A few dressed operators in place of all of T1 and T2: H₇⁻ on a cubic lattice with spacing 2.25 Å

H₇⁻, on the sites (0,1,1), (0,1,2), (0,2,0), (0,2,1), (1,0,1), (1,1,1), (1,2,1) of a cubic lattice with spacing 2.25 Å. We keep all 8 electrons, in 7 atom-centred combinations of ROHF/STO-6G orbitals of the triplet. They are 1 = s(H1), 2 = s(H2), 3 = s(H3), 4 = s(H4), 5 = s(H5), 6 = s(H6), 7 = s(H7).

H = Σ h_pq E_pq + ½ Σ (pq|rs)(E_pq E_rs − δ_qr E_ps), where E_pq = a_p†a_q + b_p†b_q, and a and b annihilate up and down electrons. Our bounds are for this finite model, defined by these rounded integrals, with h_pq = h_qp, (pq|rs) = (qp|rs) = (rs|pq) and all others zero. All energies are in millihartree.
h11 = −1666, h22 = −1411, h33 = −1373, h44 = −1607, h55 = −1324, h66 = −1637, h77 = −1521, h12 = −36, h13 = −5, h14 = −37, h15 = −5, h16 = −36, h17 = −3, h23 = 1, h24 = −5, h25 = −1, h26 = −5, h27 = −1, h34 = −36, h36 = −1, h37 = −5, h45 = 1, h46 = −3, h47 = −36, h56 = −35, h57 = 2, h67 = −34
(11|11) = 783, (11|22) = 234, (11|33) = 166, (11|44) = 234, (11|55) = 166, (11|66) = 234, (11|77) = 166, (22|22) = 778, (22|33) = 105, (22|44) = 166, (22|55) = 136, (22|66) = 166, (22|77) = 136, (33|33) = 778, (33|44) = 234, (33|55) = 96, (33|66) = 136, (33|77) = 166, (44|44) = 783, (44|55) = 105, (44|66) = 166, (44|77) = 234, (55|55) = 778, (55|66) = 234, (55|77) = 117, (66|66) = 783, (66|77) = 234, (77|77) = 780
(12|12) = 1, (14|14) = 1, (16|16) = 1, (34|34) = 1, (47|47) = 1, (56|56) = 1, (67|67) = 1
(11|12) = −6, (11|13) = −1, (11|14) = −5, (11|15) = −1, (11|16) = −5, (11|17) = −1, (11|24) = 1, (11|26) = 1, (11|34) = 1, (11|46) = 1, (11|56) = 1, (22|12) = −5, (22|14) = 1, (22|16) = 1, (22|24) = −1, (22|26) = −1, (33|13) = −1, (33|14) = 1, (33|34) = −5, (33|37) = −1, (33|47) = 1, (44|12) = 1, (44|13) = 1, (44|14) = −6, (44|16) = 1, (44|17) = 1, (44|24) = −2, (44|34) = −6, (44|37) = 1, (44|46) = −1, (44|47) = −6, (44|67) = 1, (55|15) = −1, (55|16) = 1, (55|56) = −5, (55|67) = −1, (66|12) = 1, (66|14) = 1, (66|15) = 1, (66|16) = −6, (66|17) = 1, (66|26) = −1, (66|36) = −1, (66|47) = 1, (66|56) = −6, (66|67) = −6, (77|14) = 1, (77|16) = 1, (77|17) = −1, (77|34) = 1, (77|37) = −1, (77|46) = 1, (77|47) = −5, (77|56) = −1, (77|57) = 1, (77|67) = −5

Can we bound the energy E of the lowest triplet to within 20 with a few well-chosen sums of cubic operators? The variational 2-RDM (two-electron reduced density matrix) lower bound, or bootstrap, is a semidefinite program. Its unknowns are the one- and two-body moments (expectation values), and it minimizes ⟨H⟩ under conditions that the true state meets. The moments that it finds, the minimizer, need not be those of any state. They can be taken real, and averaged over spin rotations. For an open shell, averaging over rotations makes the program smaller but the bound weaker. We start with the sum rules ⟨N⟩ = 8, ⟨E_pq N⟩ = 8⟨E_pq⟩ and ⟨S²⟩ = 2, and with ⟨O†O⟩ ≥ 0 for every O that removes two electrons (the P condition), adds two (Q) or moves one (G). The three-index conditions T1 and T2 are large, so we impose them only on a few chosen operators, such as eigenvectors of their matrices at the current minimizer. Each can give a separate inequality, or a row of a small matrix, which covers their combinations too. At each step we try further conditions, shortlist them by their results, and from that list keep the cheapest that meets the target, or else the cheapest that gains at least three quarters as much as the best.

For orbital 1, say, α1 = a1†a1, β1 = b1†b1, α1′ = 1 − α1, n1 = E11, m1 = 2 − n1, q1 = n1 − 1, S1 is its spin, and s1 projects on single occupation. A configuration lists the number of electrons in each orbital. The upper bound comes from a truncated configuration-interaction (CI) trial state, here CI in the configurations 1112111, 1111112, 1111121, 2111111, 1121111, 1111211, 1211111 and 1111202, at −6710.55. Its main configurations, with their weights rounded down, are 1111121 21.7%, 2111111 21.2%, 1112111 21.1%, 1111112 18.7%, 1111211 5.9%, 1211111 5.4%. We build several such states with the help of full CI, which is affordable here, and pick one with a small error. Full CI also guides the search, by showing how much is left to gain. Numbers are computed in floating point unless they are called proved. Proved bounds are rounded outwards. Unproved energies and gains can be off by 1 in their last digit, as we round them so that they add up. Working uses the printed numbers, an expectation value given without working uses the unrounded moments, and a 0 may be a small number rounded.

Step 1. P, Q and G give −6787.55, which leaves a gap of 77.00. We show a few of the moments, rounded, in units of 10⁻³. We mostly pick ones that differ a lot from the trial state's, or that a test below depends on.
moment | meaning | trial state | minimizer
q3q4 | excess electrons in s(H3) times excess electrons in s(H4) | 0 | −45
S1·S2 | spin correlation of s(H1) and s(H2) | 47 | −366
S2·S3 | spin correlation of s(H2) and s(H3) | −648 | 75
S5·S7 | spin correlation of s(H5) and s(H7) | −388 | −21
E43 | an electron from s(H3) to s(H4) | 105 | 320
E65 | an electron from s(H5) to s(H6) | 146 | 355
E43n4 | an electron from s(H3) to s(H4), times electrons in s(H4) | 105 | 264
Against the trial state, the minimizer changes the terms of H that move no electrons by −4.7. Among the others, it saves most on moving an electron from s(H3) to s(H4) (−18.4), then an electron from s(H5) to s(H6) (−18.2), then an electron from s(H1) to s(H2) (−18.1).

Erdahl's T1 condition is ⟨O†O + OO†⟩ ≥ 0 for any sum O of products of three annihilators. The three-body terms cancel. T2 is like T1, but for products of a creator followed by two annihilators.
We count one eigenvector for each spin multiplet, and mark the quartets with a star. T1's lowest eigenvalues are −125, −101, −98, −91, −89, −83, −81, −80, −74, −69, −67, −59, −57. T2's lowest eigenvalues are −156, −148, −140, −134, −133, −128, −127, −125, −123, −120, −117, −113, −111. The lowest eigenvector of T2 begins 0.19 a7†b7a1 − 0.19 a7†b1a1 + 0.16 a1†a3b2 − 0.14 a1†b7a1 + 0.14 a7†b6a1. These terms carry 14% of its weight, and on their own give ⟨O†O + OO†⟩ = 27, so the small terms are what makes it negative.

To find the numbered tests, we scan thousands of simple three-index inequalities at the minimizer, and pick a few that it breaks, favouring short ones with a large estimated gain.

(1) This tests the amplitude for moving an electron from s(H3) to s(H4) with the T1 operators u = a3b3a4 and v = a3a4b4, writing (u,v) for ⟨u†v + vu†⟩.
(u,u) = ⟨α3β3α4 + α3′β3′α4′⟩ = ⟨½ − ½ s3 + ½ q3q4⟩ = 500 − ½(890) + ½(−45) = 32.5
(v,v) = ⟨α3α4β4 + α3′α4′β4′⟩ = ⟨½ − ½ s4 + ½ q3q4⟩ = 500 − ½(798) + ½(−45) = 78.5
(u,v) = ⟨b4†b3 − b4†b3α3 − b4†b3α4⟩ = ⟨−½ E43n4 + ½ E43m3⟩ = −½(264) + ½(44) = −110
For O = 3u + 2v, (O,O) = 9(32.5) + 4(78.5) + 12(−110) = −713.5, which is impossible. The trial state gives 34.

T2′ extends T2 by letting each of its two squares add its own single annihilators, on any of the same orbitals, to O. Braces limit O to some orbitals.
A condition's cost is its number of Lagrange multipliers: one for an equation or inequality, and r(r + 1)/2 for each spin block with r rows, which makes 3724 for P, Q and G. Its gain is the rise in the bound when we add it and solve again.
To search for good orbitals for a type of condition, we estimate the gains of many choices, solve with up to three of the most promising, and list the best. Other candidates may just take the orbitals of a numbered test. In all we solve with 13 conditions, and list 11.
condition | cost | gain
lowest T1 eigenvector | 1 | 0.33
lowest T2 eigenvector | 1 | 0.49
(1) alone | 1 | 5.60
11 lowest T1 eigenvectors as separate inequalities | 11 | 2.53
11 lowest T2 eigenvectors as separate inequalities | 11 | 0.95
22 lowest T1 eigenvectors as separate inequalities | 22 | 2.57
11 lowest T1 eigenvectors as one matrix | 66 | 6.25
11 lowest T2 eigenvectors as one matrix | 66 | 2.30
T1 on {4,5,6,7} | 220 | 15.08
T2′ on the commutators [H, a_p] | 231 | 6.01
22 lowest T2 eigenvectors as one matrix | 253 | 4.11
We keep T1 on {4,5,6,7}, and the gap falls to 61.92.

Step 2.
moment | meaning | trial state | minimizer
q3q4 | excess electrons in s(H3) times excess electrons in s(H4) | 0 | −50
S2·S3 | spin correlation of s(H2) and s(H3) | −648 | 64
S5·S7 | spin correlation of s(H5) and s(H7) | −388 | 79
E43 | an electron from s(H3) to s(H4) | 105 | 344
E43n4 | an electron from s(H3) to s(H4), times electrons in s(H4) | 105 | 281

T1's lowest eigenvalues are −126, −106, −96, −91, −87, −79, −77, −75, −68, −66, −64, −59, −55. T2's lowest eigenvalues are −162, −154, −148, −143, −138, −134, −131, −129, −123, −119, −117, −113, −112. The lowest eigenvector of T2 begins 0.20 a6†a6b2 + 0.17 a6†b2a2 − 0.16 a2†a6b2 − 0.16 a1†a3b2 + 0.14 a6†b5a2. These terms carry 14% of its weight, and on their own give ⟨O†O + OO†⟩ = 39.

(2) This tests the amplitude for moving an electron from s(H3) to s(H4) with the T1 operators u = a3b3a4, v = a3a4b4 and w = a3b3a7.
(u,u) = ⟨α3β3α4 + α3′β3′α4′⟩ = ⟨½ − ½ s3 + ½ q3q4⟩ = 500 − ½(881) + ½(−50) = 34.5
(v,v) = ⟨α3α4β4 + α3′α4′β4′⟩ = ⟨½ − ½ s4 + ½ q3q4⟩ = 500 − ½(801) + ½(−50) = 74.5
(w,w) = ⟨α3β3α7 + α3′β3′α7′⟩ = ⟨½ − ½ s3 + ½ q3q7⟩ = 500 − ½(881) + ½(−25) = 47
(u,v) = ⟨b4†b3 − b4†b3α3 − b4†b3α4⟩ = ⟨−½ E43n4 + ½ E43m3⟩ = −½(281) + ½(45) = −118
(u,w) = ⟨−a7†a4 + a7†a4α3 + a7†a4β3⟩ = ⟨½ E74q3⟩ = ½(−14) = −7
(v,w) = ⟨−a7†b3†b4a4⟩ = ⟨−½ E34E74⟩ = −½(28) = −14
For O = 4u + 3v + w, (O,O) = 16(34.5) + 9(74.5) + 47 + 24(−118) + 8(−7) + 6(−14) = −1702.5, which is impossible. The trial state gives 147.

Eigenvectors halfway to the trial state are taken at the mean of its moments and the minimizer's.
We solve with 11 conditions, and list 10.
condition | cost | gain
(2) with any coefficients | 6 | 7.69
11 lowest T1 eigenvectors as separate inequalities | 11 | 1.44
11 lowest T2 eigenvectors as separate inequalities | 11 | 0.80
11 lowest T1 eigenvectors as one matrix | 66 | 5.82
11 lowest T1 eigenvectors halfway to the trial state as one matrix | 66 | 12.30
11 lowest T2 eigenvectors as one matrix | 66 | 1.28
11 lowest T2 eigenvectors halfway to the trial state as one matrix | 66 | 3.81
22 lowest T1 eigenvectors as one matrix | 232 | 10.63
22 lowest T2 eigenvectors as one matrix | 253 | 2.66
T2 on {1,2,4} | 423 | 2.38
We keep the 11 lowest T1 eigenvectors halfway to the trial state as one matrix, and the gap falls to 49.62.

Step 3.
moment | meaning | trial state | minimizer
s1 | s(H1) singly occupied | 788 | 824
S2·S3 | spin correlation of s(H2) and s(H3) | −648 | 67
S5·S7 | spin correlation of s(H5) and s(H7) | −388 | 31
E43 | an electron from s(H3) to s(H4) | 105 | 303
E21n2 | an electron from s(H1) to s(H2), times electrons in s(H2) | 106 | 250

T1's lowest eigenvalues are −104, −89, −86, −80, −75, −74, −62, −60, −57, −52, −50, −48, −46. T2's lowest eigenvalues are −153, −142, −135, −132, −130, −123, −117, −116, −114, −109, −107, −103, −100. The lowest eigenvector of T2 begins 0.23 a5†b5a3 + 0.23 a6†b6a3 − 0.18 a3†b3a3 − 0.17 a6†b7a3 − 0.16 a7†b3a3. These terms carry 19% of its weight, and on their own give ⟨O†O + OO†⟩ = 19.

(3) This tests the amplitude for moving an electron from s(H1) to s(H2) with the T1 operators u = a1a2b2 and v = a1b1a2.
(u,u) = ⟨α1α2β2 + α1′α2′β2′⟩ = ⟨½ − ½ s2 + ½ q1q2⟩ = 500 − ½(922) + ½(−10) = 34
(v,v) = ⟨α1β1α2 + α1′β1′α2′⟩ = ⟨½ − ½ s1 + ½ q1q2⟩ = 500 − ½(824) + ½(−10) = 83
(u,v) = ⟨b2†b1 − b2†b1α1 − b2†b1α2⟩ = ⟨−½ E21n2 + ½ E21m1⟩ = −½(250) + ½(67) = −91.5
For O = 3u + 2v, (O,O) = 9(34) + 4(83) + 12(−91.5) = −460, which is impossible. The trial state gives 34.

Three sets in braces give the orbitals for each of O's three factors.
We solve with 13 conditions, and list 11.
condition | cost | gain
(3) with any coefficients | 3 | 2.56
11 lowest T1 eigenvectors as separate inequalities | 11 | 1.19
11 lowest T2 eigenvectors as separate inequalities | 11 | 1.29
11 lowest T1 eigenvectors as one matrix | 66 | 2.03
11 lowest T2 eigenvectors as one matrix | 66 | 1.56
11 lowest T2 eigenvectors halfway to the trial state as one matrix | 66 | 2.37
T1 on {1}{2,4,6}{1,2,4,6} | 84 | 4.01
T2′ on the commutators [H, a_p] | 231 | 0.95
22 lowest T1 eigenvectors as one matrix | 232 | 3.91
22 lowest T2 eigenvectors as one matrix | 232 | 2.11
11 lowest T1 eigenvectors in one matrix with those kept | 253 | 4.06
We keep T1 on {1}{2,4,6}{1,2,4,6}, and the gap falls to 45.61.

Step 4.
moment | meaning | trial state | minimizer
q3q4 | excess electrons in s(H3) times excess electrons in s(H4) | 0 | −27
S2·S3 | spin correlation of s(H2) and s(H3) | −648 | 79
S5·S7 | spin correlation of s(H5) and s(H7) | −388 | 38
E43 | an electron from s(H3) to s(H4) | 105 | 317
E43n4 | an electron from s(H3) to s(H4), times electrons in s(H4) | 105 | 240
Against the trial state, the minimizer changes the terms of H that move no electrons by +23.3. Among the others, it saves most on moving an electron from s(H3) to s(H4) (−17.6), then an electron from s(H1) to s(H2) (−14.9), then an electron from s(H5) to s(H6) (−14.1).

T1's lowest eigenvalues are −106, −97, −92, −82, −74, −72, −67, −58, −54, −51, −50, −39, −37. T2's lowest eigenvalues are −161, −145, −135, −133, −128, −122, −118, −111, −109, −107, −104, −103, −99. The lowest eigenvector of T2 begins 0.25 a7†b3a3 + 0.22 a6†b5a3 − 0.15 a6†b3a3 − 0.15 a6†b6a3 − 0.15 a5†b5a3. These terms carry 18% of its weight, and on their own give ⟨O†O + OO†⟩ = 13.

(4) This tests the amplitude for moving an electron from s(H3) to s(H4) with the T1 operators u = a3b3a4 and v = a3a4b4.
(u,u) = ⟨α3β3α4 + α3′β3′α4′⟩ = ⟨½ − ½ s3 + ½ q3q4⟩ = 500 − ½(914) + ½(−27) = 29.5
(v,v) = ⟨α3α4β4 + α3′α4′β4′⟩ = ⟨½ − ½ s4 + ½ q3q4⟩ = 500 − ½(774) + ½(−27) = 99.5
(u,v) = ⟨b4†b3 − b4†b3α3 − b4†b3α4⟩ = ⟨−½ E43n4 + ½ E43m3⟩ = −½(240) + ½(61) = −89.5
For O = 2u + v, (O,O) = 4(29.5) + 99.5 + 4(−89.5) = −140.5, which is impossible. The trial state gives 2.8.

We solve with 12 conditions, and list 10.
condition | cost | gain
lowest T1 eigenvector | 1 | 0.17
lowest T2 eigenvector | 1 | 0.27
(4) alone | 1 | 2.46
11 lowest T1 eigenvectors as separate inequalities | 11 | 0.73
11 lowest T2 eigenvectors as separate inequalities | 11 | 0.72
22 lowest T2 eigenvectors as separate inequalities | 22 | 1.13
11 lowest T1 eigenvectors as one matrix | 66 | 1.55
11 lowest T2 eigenvectors as one matrix | 66 | 1.19
11 lowest T1 eigenvectors in one matrix with those kept | 253 | 2.82
T2 on {1,2,3,5,7}†{2}{1,2,6} | 380 | 0.43
We keep (4) alone, and the gap falls to 43.15.

Step 5.
moment | meaning | trial state | minimizer
q3q4 | excess electrons in s(H3) times excess electrons in s(H4) | 0 | −8
S2·S3 | spin correlation of s(H2) and s(H3) | −648 | 85
S5·S7 | spin correlation of s(H5) and s(H7) | −388 | 42
E43 | an electron from s(H3) to s(H4) | 105 | 325
E43n4 | an electron from s(H3) to s(H4), times electrons in s(H4) | 105 | 227

T1's lowest eigenvalues are −98, −93, −92, −82, −77, −69, −63, −58, −54, −52, −48, −46, −36. T2's lowest eigenvalues are −150, −149, −133, −125, −118, −115, −113, −112, −108, −102, −102, −101, −98.

(5) This tests the amplitude for moving an electron from s(H3) to s(H4) with the T1 operators u = a3b3a4, v = a3a4b4 and w = a1a3b3.
(u,u) = ⟨α3β3α4 + α3′β3′α4′⟩ = ⟨½ − ½ s3 + ½ q3q4⟩ = 500 − ½(878) + ½(−8) = 57
(v,v) = ⟨α3α4β4 + α3′α4′β4′⟩ = ⟨½ − ½ s4 + ½ q3q4⟩ = 500 − ½(795) + ½(−8) = 98.5
(w,w) = ⟨α1α3β3 + α1′α3′β3′⟩ = ⟨½ − ½ s3 + ½ q1q3⟩ = 500 − ½(878) + ½(−21) = 50.5
(u,v) = ⟨b4†b3 − b4†b3α3 − b4†b3α4⟩ = ⟨−½ E43n4 + ½ E43m3⟩ = −½(227) + ½(64) = −81.5
(u,w) = ⟨−a4†a1 + a4†a1α3 + a4†a1β3⟩ = ⟨½ E41q3⟩ = ½(−7) = −3.5
(v,w) = ⟨−a4†b4†b3a1⟩ = ⟨−½ E41E43⟩ = −½(27) = −13.5
For O = 5u + 4v + w, (O,O) = 25(57) + 16(98.5) + 50.5 + 40(−81.5) + 10(−3.5) + 8(−13.5) = −351.5, which is impossible. The trial state gives 288. Mixing in 351.5/639.5 ≈ 55% of the trial state would repair it, so alone it can close at most that much of the gap.

We solve with 12 conditions, and list 10.
condition | cost | gain
(5) alone | 1 | 0.19
11 lowest T1 eigenvectors as separate inequalities | 11 | 0.53
11 lowest T2 eigenvectors as separate inequalities | 11 | 0.65
22 lowest T2 eigenvectors as separate inequalities | 22 | 0.79
11 lowest T1 eigenvectors as one matrix | 66 | 0.91
11 lowest T1 eigenvectors halfway to the trial state as one matrix | 66 | 1.50
11 lowest T2 eigenvectors as one matrix | 66 | 0.87
11 lowest T2 eigenvectors halfway to the trial state as one matrix | 66 | 1.30
T1 on {2}{1,2,4,6}{1,4,5,6} | 211 | 0.36
11 lowest T1 eigenvectors in one matrix with those kept | 253 | 1.55
We keep the 11 lowest T1 eigenvectors halfway to the trial state as one matrix, and the gap falls to 41.65.

Step 6.
moment | meaning | trial state | minimizer
q1q2 | excess electrons in s(H1) times excess electrons in s(H2) | 0 | 15
S2·S3 | spin correlation of s(H2) and s(H3) | −648 | 86
S5·S7 | spin correlation of s(H5) and s(H7) | −388 | 47
E43 | an electron from s(H3) to s(H4) | 105 | 318
E21n2 | an electron from s(H1) to s(H2), times electrons in s(H2) | 106 | 229

T1's lowest eigenvalues are −103, −73, −68, −60, −54, −52, −45, −43, −36, −32, −31, −26, −25. T2's lowest eigenvalues are −129, −121, −114, −110, −106, −99, −96, −92, −90, −87, −85, −80, −79. The lowest eigenvector of T2 begins 0.22 a2†a3b2 − 0.19 a2†a3b1 − 0.17 a2†b3a2 + 0.16 a1†a3b1 + 0.16 a5†b5a3. These terms carry 16% of its weight, and on their own give ⟨O†O + OO†⟩ = 29.

(6) This tests the amplitude for moving an electron from s(H1) to s(H2) with the T2 operators u = E12a2, v = n1a2 and w = β2a2.
(u,u) = ⟨½ − ½ s2 − ½ q1q2⟩ = 500 − ½(925) − ½(15) = 30
(v,v) = ⟨2 + 2 q1 − s1⟩ = 2000 + 2(172) − 798 = 1546
(w,w) = ⟨α2β2 + α2′β2⟩ = ⟨½ + ½ q2⟩ = 500 + ½(67) = 533.5
(u,v) = ⟨½ E21 + ½ E21n2 − ½ E21m1⟩ = ½(296) + ½(229) − ½(90) = 217.5
(u,w) = ⟨½ E21 − ½ E21n2⟩ = ½(296) − ½(229) = 33.5
(v,w) = ⟨½ + ½ q1 + ½ q2 + ½ q1q2⟩ = 500 + ½(172) + ½(67) + ½(15) = 627
For O = 5u − v + w, (O,O) = 25(30) + 1546 + 533.5 − 10(217.5) + 10(33.5) − 2(627) = −264.5, which is impossible. The trial state gives 517.

We solve with 12 conditions, and list 10.
condition | cost | gain
(6) with any coefficients | 6 | 0.11
11 lowest T1 eigenvectors as separate inequalities | 11 | 0.28
11 lowest T2 eigenvectors as separate inequalities | 11 | 0.40
22 lowest T2 eigenvectors as separate inequalities | 22 | 0.84
11 lowest T1 eigenvectors as one matrix | 66 | 0.49
11 lowest T2 eigenvectors as one matrix | 66 | 0.59
11 lowest T2 eigenvectors halfway to the trial state as one matrix | 66 | 1.22
22 lowest T1 eigenvectors as one matrix | 213 | 0.88
T1 on {3,4,6,7} | 220 | 0.78
11 lowest T1 eigenvectors in one matrix with those kept | 561 | 1.79
We keep the 11 lowest T1 eigenvectors in one matrix with those kept, and the gap falls to 39.86.

We stop here, at our limit of six steps.

These six additions cost 998, and fall short of the target. Leaving out each addition in turn would lose 6.87, 0.00, 2.69, 1.32, 0.00 and 1.79. For comparison, P, Q and G would leave 35.77 with all of T1 at a cost of 6958, or 32.87 with all of T2′ at a cost of 74781.

For the member of the multiplet with Sz = S, which S₊ annihilates, instead of the average over rotations, P, Q and G alone would cost 10675 and leave an energy gap of 65.88.

For the conditions that we kept, the Lagrange multipliers write H as a constant plus terms with nonnegative expectation values (a sum-of-squares certificate, too long to print). Rounding them and the trial state, checking in exact arithmetic and rounding the result outwards proves −6750.42 ≤ E ≤ −6710.54.
Evaluating the certificate in the trial state shows where the remaining gap is, rounded so as to add up: 9.56 in Q, 22.77 in G, 1.28 in T1 on {4,5,6,7}, 0.60 in T1 on {1}{2,4,6}{1,2,4,6}, 0.06 in (4) and 5.59 in step 6's addition. The other conditions have under 0.01 each. Full CI gives −6725.18, so 14.63 of the gap is the trial state's own error.